Free energy of the Ising antiferromagnet in a field on the NiAs net

The infinite NiAs net has sites A, B, C and D in each cell (x,y,z). The bonds are A–B, A–B(1,0,0), A–B(0,1,0), A–D(0,0,−1), A–D(1,0,−1), A–D(0,1,−1), B–C, B–C(1,0,0), B–C(0,1,0), C–D, C–D(−1,0,0), C–D(0,−1,0) and their translates, where a bare letter means cell 0. Each site has a spin + or −, and δᵢⱼ is 1 for equal spins and 0 otherwise, while uᵢ is 1 for + and 0 for −. The Boltzmann weight has a factor (3/4)^δᵢⱼ for each bond and (5/2)^uᵢ for each site. Up to a shift of the energy's zero, that is H = −ΣJσᵢσⱼ − hΣσᵢ with βJ = −0.144 and βh = 0.458. Z sums these weights on a box of N sites with free boundaries. Bound p = lim (ln Z)/N, which is −βf per site.

Bounds are rounded outwards (lower ones down, upper ones up), and the gaps between them come from the printed numbers.

Give the states +, − independent probabilities (5/8, 3/8) on every site. By Gibbs–Bogoliubov, p is at least any state's entropy plus its mean log weight, here 0.6616 + (51/32) ln(3/4) + (5/8) ln(5/2), so p ≥ 0.7757.

Order the sites by z, then y, then x, then letter, and write the weight as a product of one factor W per site, which depends on that site and on a few earlier ones, its shield. Summing over the last site turns its W into a number R(shield), and so on backwards, so each site multiplies Z by between min R and max R. Moving a positive factor from some sites in one W to their translates in another leaves p unchanged, and can make R more even. Each site is numbered 0, and its shield 1, 2, … is the first k of its list, but always includes those before the semicolon, with which it interacts.
A: D(0,1,−1), D(1,0,−1), D(0,0,−1); A(−1,0,0), A(1,−1,0), A(0,−1,0), D(1,−1,0), D(1,1,−1), B(1,−1,0), D(−1,0,0)
B: A, A(−1,0,0), A(0,−1,0); D(−1,0,0), D(1,−1,0), D(0,−1,0), B(−1,0,0), B(1,−1,0), B(0,−1,0), A(1,−1,0)
C: B, D(−1,0,0), B(−1,0,0), D(0,−1,0), B(0,−1,0); D(1,−1,0), B(1,−1,0), A, A(−1,0,0), A(1,−1,0)
D: C; D(1,−1,0), B, D(−1,0,0), D(0,−1,0), B(1,−1,0), A, A(−1,0,0), A(1,−1,0), D(2,−1,0)

With nothing moved, only the sites that interact with site 0 matter.
A: W = (3/4)^(δ₀₁ + δ₀₂ + δ₀₃) · (5/2)^u₀, so R(+++) = 135/128 + 1 = 263/128, R(++−) = R(+−+) = R(−++) = 45/32 + 3/4 = 69/32, R(+−−) = R(−+−) = R(−−+) = 15/8 + 9/16 = 39/16, R(−−−) = 5/2 + 27/64 = 187/64.
B: W = (3/4)^(δ₀₁ + δ₀₂ + δ₀₃) · (5/2)^u₀, so R(+++) = 135/128 + 1 = 263/128, R(++−) = R(+−+) = R(−++) = 45/32 + 3/4 = 69/32, R(+−−) = R(−+−) = R(−−+) = 15/8 + 9/16 = 39/16, R(−−−) = 5/2 + 27/64 = 187/64.
C: W = (3/4)^(δ₀₁ + δ₀₂ + δ₀₃ + δ₀₄ + δ₀₅) · (5/2)^u₀. The 32 sums run from R(++++−) = 0.791 + 0.750 = 1.541 to R(−−−−−) = 2.500 + 0.237 = 2.737.
D: W = (3/4)^δ₀₁ · (5/2)^u₀, so R(+) = 15/8 + 1 = 23/8, R(−) = 5/2 + 3/4 = 13/4.
Hence, rounding outwards, 263/128 × 263/128 × 1.541 × 23/8 ≤ e^(4p) ≤ 187/64 × 187/64 × 2.738 × 13/4, and 0.732 ≤ p ≤ 1.083.

At k = 1, move factors from 1 of A to 0 of D; 2 of A to 0 of D; 3 of A to 0 of D; 1 of C to 0 of B; 3 of C to 0 of B; 2 of C to 0 of D and 4 of C to 0 of D.
A: W = (3/4)^(δ₀₁ + δ₀₂ + δ₀₃) · (5/2)^u₀ · (9/8)^(u₁ + u₂ + u₃), so R(+++) = 1.502 + 1.424 = 2.926, R(++−) = R(+−+) = R(−++) = 1.780 + 0.949 = 2.729, R(+−−) = R(−+−) = R(−−+) = 2.109 + 0.633 = 2.742, R(−−−) = 2.500 + 0.422 = 2.922.
B: W = (3/4)^(δ₀₁ + δ₀₂ + δ₀₃) · (5/2)^u₀ · (7/8)^(2u₀), so R(+++) = 0.807 + 1 = 1.807, R(++−) = R(+−+) = R(−++) = 1.077 + 0.750 = 1.827, R(+−−) = R(−+−) = R(−−+) = 1.4355 + 0.5625 = 1.998, R(−−−) = 1.914 + 0.422 = 2.336.
C: W = (3/4)^(δ₀₁ + δ₀₂ + δ₀₃ + δ₀₄ + δ₀₅) · (5/2)^u₀ · (8/7)^(u₁ + u₂ + u₃ + u₄). The 32 sums run from R(+−−−+) = 1.607 + 0.482 = 2.089 to R(−−−−−) = 2.500 + 0.237 = 2.737.
D: W = (3/4)^δ₀₁ · (5/2)^u₀ · (8/9)^(3u₀) · (7/8)^(2u₀), so R(+) = 1.008 + 1 = 2.008, R(−) = 1.344 + 0.750 = 2.094.
Hence, rounding outwards, 2.729 × 1.807 × 2.089 × 2.008 ≤ e^(4p) ≤ 2.926 × 2.336 × 2.738 × 2.095, and 0.757 ≤ p ≤ 0.918.

Next, arbitrary moved factors are optimized for each side separately, the lower one by a local search. The upper bound is then the Markov entropy decomposition, which replaces the entropy per site by that of a site given its shield. Gaps are relative to Δ = p − 0.7198, the gain over uniformly random states, which is 0.0846 at the midpoint of the best bounds.
k | shield states | p ≥ | p ≤ | gap/Δ | time
1 | 50 | 0.781 | 0.869 | 104% | 0.3 s
2 | 52 | 0.783 | 0.849 | 78% | 0.3 s
3 | 56 | 0.783 | 0.841 | 69% | 0.3 s
4 | 80 | 0.785 | 0.833 | 57% | 0.4 s
6 | 256 | 0.794 | 0.821 | 32% | 0.6 s
8 | 1,024 | 0.797 | 0.813 | 19% | 3 s
10 | 4,096 | 0.8007 | 0.8081 | 8.7% | 37 s

The Bethe approximation, 0.8031, is not excluded by the bounds. At k = 6, the upper bound is 1.083 with nothing moved, 0.869 with one-site factors, 0.823 with pairs and 0.821 with triples, as with all factors.

The local distribution that attains the k = 10 upper bound has, uncertified, ⟨δᵢⱼ⟩ = 0.440 and ⟨uᵢ⟩ = 0.611, against 0.531 and 0.625 in the product state. With the weight (5/2)^(uᵢ) changed to w^(uᵢ), w = 2 gives p ≤ 0.6749 and w = 25/8 gives p ≤ 0.9475. As p is convex in ln w, with slope ⟨uᵢ⟩, chords to p ≥ 0.8007 prove 0.563 ≤ ⟨uᵢ⟩ ≤ 0.658, averaged over sites.